Closing an energy window from both sides: one B–Si σ bond and three Si–H σ bonds of the molecule [Li][B](O)[SiH3] with its B–Si bond stretched to 3.70 Å

The molecule BH₄LiOSi (SMILES [Li][B](O)[SiH3]), with its B–Si bond stretched from 2.00 to 3.70 Å. Bond lengths in Å: Si–H6 1.47; Si–H7, Si–H8 1.50. We keep 8 electrons in 8 localized RHF/cc-pVDZ orbitals, and freeze the other 26. Filled in the mean field: 1 = σ(Si–H6), 2 = σ(Si–H7), 3 = σ(Si–H8), 4 = σ(B–Si). Empty: 5 = σ*(B–Si), 6 = σ*(Si–H7), 7 = σ*(Si–H8), 8 = σ*(Si–H6).

H = Σ h_pq E_pq + ½ Σ (pq|rs)(E_pq E_rs − δ_qr E_ps), where E_pq = a_p†a_q + b_p†b_q, and a and b annihilate up and down electrons. Our bounds are for this finite model, defined by these rounded integrals, with h_pq = h_qp, (pq|rs) = (qp|rs) = (rs|pq) and all others zero. Repulsion integrals under 15 were replaced by their mean field. All energies are in millihartree.
h11 = −2604, h22 = −2591, h33 = −2591, h44 = −2126, h55 = −1252, h66 = −2053, h77 = −2053, h88 = −2061, h12 = −58, h13 = −58, h14 = −116, h15 = −24, h16 = −58, h17 = −58, h18 = −141, h23 = −58, h24 = −115, h25 = −23, h26 = −140, h27 = −57, h28 = −58, h34 = −115, h35 = −23, h36 = −57, h37 = −140, h38 = −58, h45 = 353, h46 = −77, h47 = −77, h48 = −72, h56 = 45, h57 = 45, h58 = 51, h67 = −59, h68 = −32, h78 = −32
(11|11) = 575, (11|22) = 269, (11|33) = 269, (11|44) = 249, (11|55) = 157, (11|66) = 295, (11|77) = 295, (11|88) = 483, (22|22) = 570, (22|33) = 268, (22|44) = 251, (22|55) = 161, (22|66) = 472, (22|77) = 293, (22|88) = 294, (33|33) = 570, (33|44) = 251, (33|55) = 161, (33|66) = 293, (33|77) = 472, (33|88) = 294, (44|44) = 358, (44|55) = 253, (44|66) = 279, (44|77) = 279, (44|88) = 277, (55|55) = 424, (55|66) = 171, (55|77) = 171, (55|88) = 169, (66|66) = 442, (66|77) = 311, (66|88) = 313, (77|77) = 442, (77|88) = 313, (88|88) = 455
(16|16) = 15, (17|17) = 15, (18|18) = 111, (26|26) = 109, (37|37) = 109, (45|45) = 56, (46|46) = 25, (47|47) = 25, (48|48) = 24, (67|67) = 20, (68|68) = 21, (78|78) = 21
(11|14) = 32, (11|15) = 24, (11|18) = −90, (11|26) = 40, (11|28) = 29, (11|37) = 40, (11|38) = 29, (11|45) = −52, (11|48) = 36, (11|58) = −19, (11|68) = 23, (11|78) = 23, (22|16) = 29, (22|18) = 39, (22|24) = 30, (22|25) = 23, (22|26) = −91, (22|36) = 28, (22|37) = 39, (22|45) = −50, (22|46) = 38, (22|56) = −20, (22|67) = 24, (22|68) = 27, (33|17) = 29, (33|18) = 39, (33|26) = 39, (33|27) = 28, (33|34) = 30, (33|35) = 23, (33|37) = −91, (33|45) = −50, (33|47) = 38, (33|57) = −20, (33|67) = 24, (33|78) = 27, (44|18) = 38, (44|26) = 37, (44|37) = 37, (44|45) = −48, (44|68) = −17, (44|78) = −17, (55|15) = −20, (55|18) = 16, (55|25) = −20, (55|26) = 15, (55|35) = −20, (55|37) = 15, (55|45) = 69, (66|16) = 17, (66|18) = 39, (66|24) = 21, (66|25) = 18, (66|26) = −58, (66|36) = 17, (66|37) = 39, (66|45) = −58, (66|46) = 22, (77|17) = 17, (77|18) = 39, (77|26) = 39, (77|27) = 17, (77|34) = 21, (77|35) = 18, (77|37) = −58, (77|45) = −58, (77|47) = 22, (88|14) = 23, (88|15) = 18, (88|18) = −63, (88|26) = 40, (88|28) = 19, (88|37) = 40, (88|38) = 19, (88|45) = −59, (88|48) = 21

We want a narrow window on the energy E of the lowest singlet. Is the lower bound or the trial state more at fault? The variational 2-RDM (two-electron reduced density matrix) lower bound, or bootstrap, is a semidefinite program. Its unknowns are the one- and two-body moments (expectation values), and it minimizes ⟨H⟩ under conditions that the true state meets. The moments that it finds, the minimizer, need not be those of any state. They can be taken real, and averaged over spin rotations. We start with the sum rules ⟨N⟩ = 8, ⟨E_pq N⟩ = 8⟨E_pq⟩ and ⟨S²⟩ = 0, and with ⟨O†O⟩ ≥ 0 for every O that removes two electrons (the P condition), adds two (Q) or moves one (G). At each step we try further conditions, going on to larger ones, up to a limit, if none gains much. We shortlist them by their results, and from that list keep the cheapest that gains at least three quarters as much as the best. We then try some larger trial states, and take the smallest that would gain more than that condition did. As if full CI were out of reach, we allow at most 1499 coefficients.

For orbital 1, say, α1 = a1†a1, β1 = b1†b1, α1′ = 1 − α1, n1 = E11, m1 = 2 − n1, S1 is its spin, and s1 and d1 project on single and double occupation. A configuration lists the number of electrons in each orbital. The upper bound comes from a cheap configuration-interaction (CI) trial state, here CI in the configurations 22220000, 20220200, 22020020, 02220002, 22202000, 22200200, 22200020 and 22200002, at −11557.750. Its main configurations, with their weights rounded down, are 22220000 97.0%, 20220200 0.77%, 22020020 0.77%, 02220002 0.74%, 22202000 0.52%, 22200200 0.03%. We start from the minimizer's likeliest configuration, and add others, now and later, in order of their gains in perturbation theory. Numbers are computed in floating point unless they are called proved. Proved bounds are rounded outwards. Unproved energies and gains can be off by 1 in their last digit, as we round them so that they add up. Working uses the printed numbers, an expectation value given without working uses the unrounded moments, and a 0 may be a small number rounded.

Step 1. P, Q and G give −11565.164, which leaves a gap of 7.414. We show a few of the moments, rounded, in units of 10⁻⁴. We mostly pick ones that differ a lot from the trial state's, or that a test below depends on.
moment | meaning | trial state | minimizer
m4 | holes in σ(B–Si) | 126 | 407
n5 | electrons in σ*(B–Si) | 105 | 413
m2n7 | holes in σ(Si–H7) times electrons in σ*(Si–H8) | 0 | 382
m3n6 | holes in σ(Si–H8) times electrons in σ*(Si–H7) | 0 | 382
n6n7 | electrons in σ*(Si–H7) times electrons in σ*(Si–H8) | 0 | 399
E54 | an electron from σ(B–Si) to σ*(B–Si) | 0 | 1017
E54² | a pair from σ(B–Si) to σ*(B–Si) | −1429 | −2255
Against the trial state, the minimizer changes the terms of H that move no electrons by +20.58. Among the others, it saves most on moving a pair from σ(B–Si) to σ*(B–Si) (−4.63), then an electron from σ(B–Si) to σ*(B–Si) (−3.80), then a pair from σ(Si–H7) to σ*(Si–H7) (−2.79).
With K = n5 + n6 + n7 + n8 electrons excited, ⟨K(K − 1)⟩/⟨K⟩ would be 1 for double excitations alone. It is 1.00 in the trial state and 3.62 in the minimizer, whose excitations come in larger bunches.

Erdahl's T1 condition is ⟨O†O + OO†⟩ ≥ 0 for any sum O of products of three annihilators. The three-body terms cancel. T2 is like T1, but for products of a creator followed by two annihilators. The negative eigenvalues of the whole T1 matrix, over spin orbitals, add up to −3929 in those units, with most weight on products of the orbitals 277 (4%), 366 (4%), 227 (4%) and 336 (4%). Those of T2 add up to −19379, led by 6†27 (3%), 7†36 (3%), 2†36 (3%) and 3†27 (3%).

To find the numbered tests, we scan thousands of simple inequalities at the minimizer, and pick a few that it breaks, favouring short ones with a large estimated gain.

(1) This tests the amplitude for moving a pair from σ(Si–H7) to σ*(Si–H7) with the T2 operators u = a6†a2a7 and v = b2†b6a7, writing (u,v) for ⟨u†v + vu†⟩.
(u,u) = ⟨α2α6′α7 + α2′α6α7′⟩ = ⟨½ n7 + ¼ m2n6 − ¼ m2n7 − ¼ n6n7 − ⅓ S2·S6 + ⅓ S2·S7 − ⅓ S6·S7⟩ = ½(230) + ¼(430) − ¼(382) − ¼(399) − ⅓(0) + ⅓(0) − ⅓(0) = 27.25
(v,v) = ⟨β2′β6α7 + β2β6′α7′⟩ = ⟨1 − ½ m2 − ½ n6 − ½ n7 + ¼ m2n6 + ¼ m2n7 + ¼ n6n7 − ⅓ S2·S6 + ⅓ S2·S7 − ⅓ S6·S7⟩ = 10000 − ½(230) − ½(230) − ½(230) + ¼(430) + ¼(382) + ¼(399) − ⅓(0) + ⅓(0) − ⅓(0) ≈ 9958
(u,v) = ⟨a6†b6†b2a2⟩ = ⟨½ E62²⟩ = ½(−1992) = −996
For O = 10u + v, (O,O) = 100(27.25) + 9958 + 20(−996) = −7237, which is impossible. The trial state gives 8367.

T2′ extends T2 by letting each of its two squares add its own single annihilators, on any of the same orbitals, to O. Braces limit O to some orbitals. Three sets in braces give the orbitals for each of O's three factors. Doublet or quartet limits O to that spin. We can ask that a few orbitals have a positive reduced density matrix, with only the electron numbers and spins that the other orbitals can complete. Its higher moments are new unknowns, shared with any other condition on those orbitals.
A condition's cost is its number of Lagrange multipliers: one for an equation or inequality, and r(r + 1)/2 for each spin block with r rows, which makes 6304 for P, Q and G. Its least eigenvalue is that of its matrix at the current minimizer, in the moments' units, with a row for each distinct product of operators. Its gain is the rise in the bound when we add it and solve again. A density matrix has a row for each allowed state. Higher moments are chosen to make the least eigenvalue as large as possible, even where kept conditions share them.
To search for good orbitals for a type of condition, we estimate the gains of many choices, solve with up to three of the most promising, and list the best. Other candidates may just take the orbitals of a numbered test. In all we solve with 9 conditions, and list 6.
condition | cost | least eigenvalue | gain
(1) with any coefficients | 3 | −71 | 0.112
density matrix of {2,3,7} | 105 | −7.6 | 0.439
T1 on {4}{6,7,8}{1,3,4,5} | 276 | −45 | 0.271
quartet T2 on {4,6,7,8} | 300 | −45 | 0.346
T2 on {2,6,7} | 423 | −93 | 0.232
T2′ on {2,6,7} | 606 | −126 | 0.328
We keep the density matrix of {2,3,7}, and the gap falls to 6.975.

We can also lower the upper bound. The trial state has 8 coefficients, one for each spin-adapted configuration, and we try some with more.
trial state | coefficients | fall in energy
CI with no singly occupied orbital (DOCI) | 70 | 0.989
CI with a fixed number of electrons in each group of orbitals (2 in {1,8}, 2 in {2,6}, 2 in {3,7}, 2 in {4,5}) | 150 | 0.078
CI with at most two singly occupied orbitals | 630 | 3.164
CISDTQ (up to four electrons moved from 22220000) | 1195 | 3.226
We move to CI with no singly occupied orbital (DOCI), at −11558.739, and the gap falls to 5.986.

Step 2.
moment | meaning | trial state | minimizer
d6 | σ*(Si–H7) doubly occupied | 87 | 111
m4 | holes in σ(B–Si) | 138 | 412
n5 | electrons in σ*(B–Si) | 117 | 421
E54² | a pair from σ(B–Si) to σ*(B–Si) | −1521 | −2264
E87m4 | an electron from σ*(Si–H8) to σ*(Si–H6), times holes in σ(B–Si) | 0 | −108
⟨K(K − 1)⟩/⟨K⟩ is 2.94, against 1.05 in the trial state.

The negative eigenvalues of T1 add up to −3317, led by 148 (4%), 238 (4%), 347 (3%) and 167 (3%). Those of T2 add up to −15716, led by 6†28 (2%), 7†38 (2%), 8†16 (2%) and 8†67 (1%).

(2) This tests the amplitude for moving an electron from σ*(Si–H8) to σ*(Si–H6) with the T2 operators u = b8†a4a8, v = b7†a4a8 and w = b8†a4a6.
(u,u) = ⟨α4α8β8′ + α4′α8′β8⟩ = ⟨½ n8 − d8 + ⅔ S4·S8⟩ = ½(215) − 106 + ⅔(0) = 1.5
(v,v) = ⟨α4β7′α8 + α4′β7α8′⟩ = ⟨½ n8 + ¼ m4n7 − ¼ m4n8 − ¼ n7n8 + ⅓ S4·S7 + ⅓ S4·S8 + ⅓ S7·S8⟩ = ½(215) + ¼(194) − ¼(212) − ¼(262) + ⅓(0) + ⅓(0) + ⅓(1) ≈ 38
(w,w) = ⟨α4α6β8′ + α4′α6′β8⟩ = ⟨½ n6 − ¼ m4n6 + ¼ m4n8 − ¼ n6n8 + ⅓ S4·S6 + ⅓ S4·S8 + ⅓ S6·S8⟩ = ½(224) − ¼(183) + ¼(212) − ¼(280) + ⅓(0) + ⅓(0) + ⅓(1) ≈ 50
(u,v) = ⟨b8†b7α4′ − b8†b7α8⟩ = ⟨−½ E87n8 + ⅓ E87m4 − ⅙ E84E47⟩ = −½(1) + ⅓(−108) − ⅙(−54) = −27.5
(u,w) = ⟨a8†a6 − a8†a6α4′ − a8†a6β8⟩ = ⟨½ E86 − ½ E86n8 − ⅙ E86m4 − ⅙ E84E46⟩ = ½(−4) − ½(1) − ⅙(−103) − ⅙(−51) ≈ 23.2
(v,w) = ⟨−a8†b8†b7a6⟩ = ⟨−½ E86E87⟩ = −½(0) = 0
For O = 3u + v − w, (O,O) = 9(1.5) + 38 + 50 + 6(−27.5) − 6(23.2) − 2(0) ≈ −203, which is impossible. The trial state gives 168.

(3) An odd number of electrons in σ*(B–Si) leaves a net spin. With Y = n5 − 1 and T = S5 + 2 S6, Y + 2Tz is odd, so its square is at least 1, and averaging over rotations gives 3Y² + 4T² ≥ 3.
⟨Y²⟩ = ⟨1 − n5 + 2 d5⟩ = 9868
⟨T²⟩ = ⟨¾ s5 + 3 s6 + 4 S5·S6⟩ = 93
⟨3Y² + 4T² − 3⟩ = 3(9868) + 4(93) − 30000 = −24, which is impossible. The trial state gives 0.

We solve with 12 conditions, and list 8.
condition | cost | least eigenvalue | gain
density matrix of {5,6} | 15 | −0.30 | 0.002
T2 on {7,8}†{4}{6,8} | 46 | −23 | 0.229
(3) for every choice of orbitals | 56 | – | 0.002
T1 on {1,4,5,8} | 220 | −35 | 0.611
quartet T2 on {4,6,7,8} | 300 | −43 | 0.426
T1 on {4,8}{1,4,5}{1,4,5,6} | 396 | −45 | 0.619
density matrix of {4,6,7,8} | 945 | −1.1 | 0.501
T2′ on {6,7,8}†{4,5}{1,4,5,8} | 1296 | −57 | 0.382
We keep T1 on {1,4,5,8}, and the gap falls to 5.375.

trial state | coefficients | fall in energy
the same CI with 22211000, 21210200, 22110020, 12210002, 22112000, 21212000, 12212000, 11220200 and 12120020 added | 79 | 1.195
CISD (up to two electrons moved from 22220000) | 153 | 0.908
CISDT (up to three electrons moved from 22220000) | 569 | 1.193
CI with at most two singly occupied orbitals | 630 | 2.175
We move to the same CI with 22211000, 21210200, 22110020, 12210002, 22112000, 21212000, 12212000, 11220200 and 12120020 added, at −11559.934, and the gap falls to 4.180.

Step 3. The unit is now 10⁻⁵.
moment | meaning | trial state | minimizer
d6 | σ*(Si–H7) doubly occupied | 905 | 1095
m4 | holes in σ(B–Si) | 2167 | 3958
n5 | electrons in σ*(B–Si) | 1953 | 3987
E54 | an electron from σ(B–Si) to σ*(B–Si) | 5697 | 10252
E87m4 | an electron from σ*(Si–H8) to σ*(Si–H6), times holes in σ(B–Si) | 0 | −959
Against the trial state, the minimizer changes the terms of H that move no electrons by +13.67. Among the others, it saves most on moving an electron from σ(B–Si) to σ*(B–Si) (−2.39), then a pair from σ(B–Si) to σ*(B–Si) (−2.31), then a pair from σ(Si–H6) to σ*(Si–H6) (−1.61).
⟨K(K − 1)⟩/⟨K⟩ is 2.74, against 1.02 in the trial state.

The negative eigenvalues of T1 add up to −27381, led by 347 (4%), 246 (4%), 256 (4%) and 357 (4%). Those of T2 add up to −130203, led by 6†28 (2%), 7†38 (1%), 4†37 (1%) and 5†37 (1%).

(4) This tests the amplitude for moving an electron from σ*(Si–H8) to σ*(Si–H6) with the T2 operators u = b8†a4a8, v = b6†a4a8 and w = b7†a4a8.
(u,u) = ⟨α4α8β8′ + α4′α8′β8⟩ = ⟨½ n8 − d8 + ⅔ S4·S8⟩ = 55
(v,v) = ⟨α4β6′α8 + α4′β6α8′⟩ = ⟨½ n8 + ¼ m4n6 − ¼ m4n8 − ¼ n6n8 + ⅓ S4·S6 + ⅓ S4·S8 + ⅓ S6·S8⟩ = 670
(w,w) = ⟨α4β7′α8 + α4′β7α8′⟩ = ⟨½ n8 + ¼ m4n7 − ¼ m4n8 − ¼ n7n8 + ⅓ S4·S7 + ⅓ S4·S8 + ⅓ S7·S8⟩ = 771
(u,v) = ⟨b8†b6α4′ − b8†b6α8⟩ = ⟨−½ E86n8 + ⅓ E86m4 − ⅙ E84E46⟩ = −269
(u,w) = ⟨b8†b7α4′ − b8†b7α8⟩ = ⟨−½ E87n8 + ⅓ E87m4 − ⅙ E84E47⟩ = −280
(v,w) = ⟨b7†b6α4′ − b7†b6α8⟩ = ⟨⅓ E76m4 − ⅓ E76n8 − ⅙ E74E46 − ⅙ E86E78⟩ = 184
For O = 4u + v + w, (O,O) = 16(55) + 670 + 771 + 8(−269) + 8(−280) + 2(184) = −1703, which is impossible. The trial state gives 1682.

(5) W = S5·S6 − S6·S8 vanishes unless σ*(Si–H7) has an unpaired electron. If only orbital 5 has one too, W ≥ −¾, and if only 8 has, W ≥ −¼. If both have, W is 0 in the quartet and ±½√3 in the doublets. So, rounding down, W ≥ −⅞ s6.
⟨⅞ s6 + S5·S6 − S6·S8⟩ = ⅞(27) + (−36) − 16 ≈ −28.4, which is impossible. The trial state gives 0.

Three-positivity is ⟨O†O⟩ ≥ 0 for every O with terms of degree one and three, with the three-body moments as new unknowns.
We solve with 12 conditions, and list 8.
condition | cost | least eigenvalue | gain
(4) with any coefficients | 6 | −96 | 0.071
density matrix of {3,4,7} | 105 | −19 | 0.406
density matrix of {5,6,8} | 105 | −15 | 0.070
(5) for every choice of orbitals | 336 | – | 0.010
T1 on {4,8}{1,4,5}{1,4,5,6} | 396 | −191 | 0.073
three-positivity on {3,4,7} | 1094 | −452 | 0.394
quartet T2 on {3,4,5,7,8} | 1275 | −289 | 0.523
T2′ on {3,4,5,7}†{3,7}{4,5,7} | 1588 | −401 | 0.377
The last addition has cut the gain of T1 on {4,8}{1,4,5}{1,4,5,6} from 0.619 to 0.073. We keep the density matrix of {3,4,7}, and the gap falls to 3.774.

trial state | coefficients | fall in energy
multireference CISD (up to two electrons moved from 22220000 or 20220200) | 261 | 0.265
multireference CISD (up to two electrons moved from 22220000, 20220200 or 22020020) | 366 | 0.665
CI with at most two singly occupied orbitals | 630 | 0.980
CISDTQ (up to four electrons moved from 22220000) | 1195 | 1.042
We move to multireference CISD (up to two electrons moved from 22220000, 20220200 or 22020020), at −11560.599, and the gap falls to 3.109.

Step 4.
moment | meaning | trial state | minimizer
d6 | σ*(Si–H7) doubly occupied | 936 | 1091
m1m3 | holes in σ(Si–H6) times holes in σ(Si–H8) | 37 | 2386
m2n8 | holes in σ(Si–H7) times electrons in σ*(Si–H6) | 37 | 2400
S5·S6 | spin correlation of σ*(B–Si) and σ*(Si–H7) | −5 | −34
E54² | a pair from σ(B–Si) to σ*(B–Si) | −19025 | −21935
⟨K(K − 1)⟩/⟨K⟩ is 2.53, against 0.98 in the trial state.

The negative eigenvalues of T1 add up to −24568, led by 238 (4%), 256 (4%), 246 (3%) and 167 (3%). Those of T2 add up to −114614, led by 6†28 (2%), 1†28 (2%), 2†16 (1%) and 1†38 (1%).

(6) W = 2 S5·S6 + S3·S6 vanishes unless σ*(Si–H7) has an unpaired electron. If only orbital 5 has one too, W ≥ −3/2, and if only 3 has, W ≥ −¾. If both have, W is ¾ in the quartet and −¾ ± ½√3 in the doublets. So, rounding down, W ≥ −(13/8) s6.
⟨(13/8) s6 + 2 S5·S6 + S3·S6⟩ = (13/8)(26) + 2(−34) + (−5) ≈ −31, which is impossible. The trial state gives 13.6.

We solve with 10 conditions, and list 6.
condition | cost | least eigenvalue | gain
density matrix of {3,5,6} | 105 | −0.84 | 0.005
T1 on {2,4,5,6} | 220 | −274 | 0.295
density matrix of {2,4,6,7} | 945 | −8.1 | 0.605
quartet T2 on {3,4,5,7,8} | 1275 | −231 | 0.190
T2′ on {2,4,6}†{2,4}{2,4,5,6,8} | 1942 | −297 | 0.396
T1 on {2,6}{2,3,4,5,6}{2,4,5,7,8} | 2167 | −407 | 0.552
We keep the density matrix of {2,4,6,7}, and the gap falls to 2.504.

trial state | coefficients | fall in energy
the same CI with 02202002, 02211002 and 12202001 added | 369 | 0.233
the same CI with 02202002, 02211002, 12202001, 21202100, 22102010, 02200202, 02200022 and 00020222 added | 374 | 0.324
CI with at most two singly occupied orbitals | 630 | 0.315
CISDTQ (up to four electrons moved from 22220000) | 1195 | 0.377
The condition gained more, so the trial state stays.

We stop here, at our limit of four steps.

These four additions cost 1375. Leaving out each addition in turn would lose 0.090, 0.571, 0.460 and 0.605. For comparison, with the last trial state, P, Q and G would leave 1.313 with all of T1 at a cost of 15792, or 0.426 with all of T2′ at a cost of 164856.

For the conditions that we kept, the Lagrange multipliers write H as a constant plus terms with nonnegative expectation values (a sum-of-squares certificate, too long to print). Rounding them and the trial state, checking in exact arithmetic and rounding the result outwards proves −11563.104 ≤ E ≤ −11560.598.
Evaluating the certificate in the trial state shows where the remaining gap is, rounded so as to add up: 0.224 in P, 0.426 in Q, 1.431 in G, 0.032 in the density matrix of {2,3,7}, 0.159 in T1 on {1,4,5,8}, 0.110 in the density matrix of {3,4,7} and 0.122 in the density matrix of {2,4,6,7}. Full CI, which is affordable here, gives −11560.996, so 0.397 of the gap is the trial state's own error.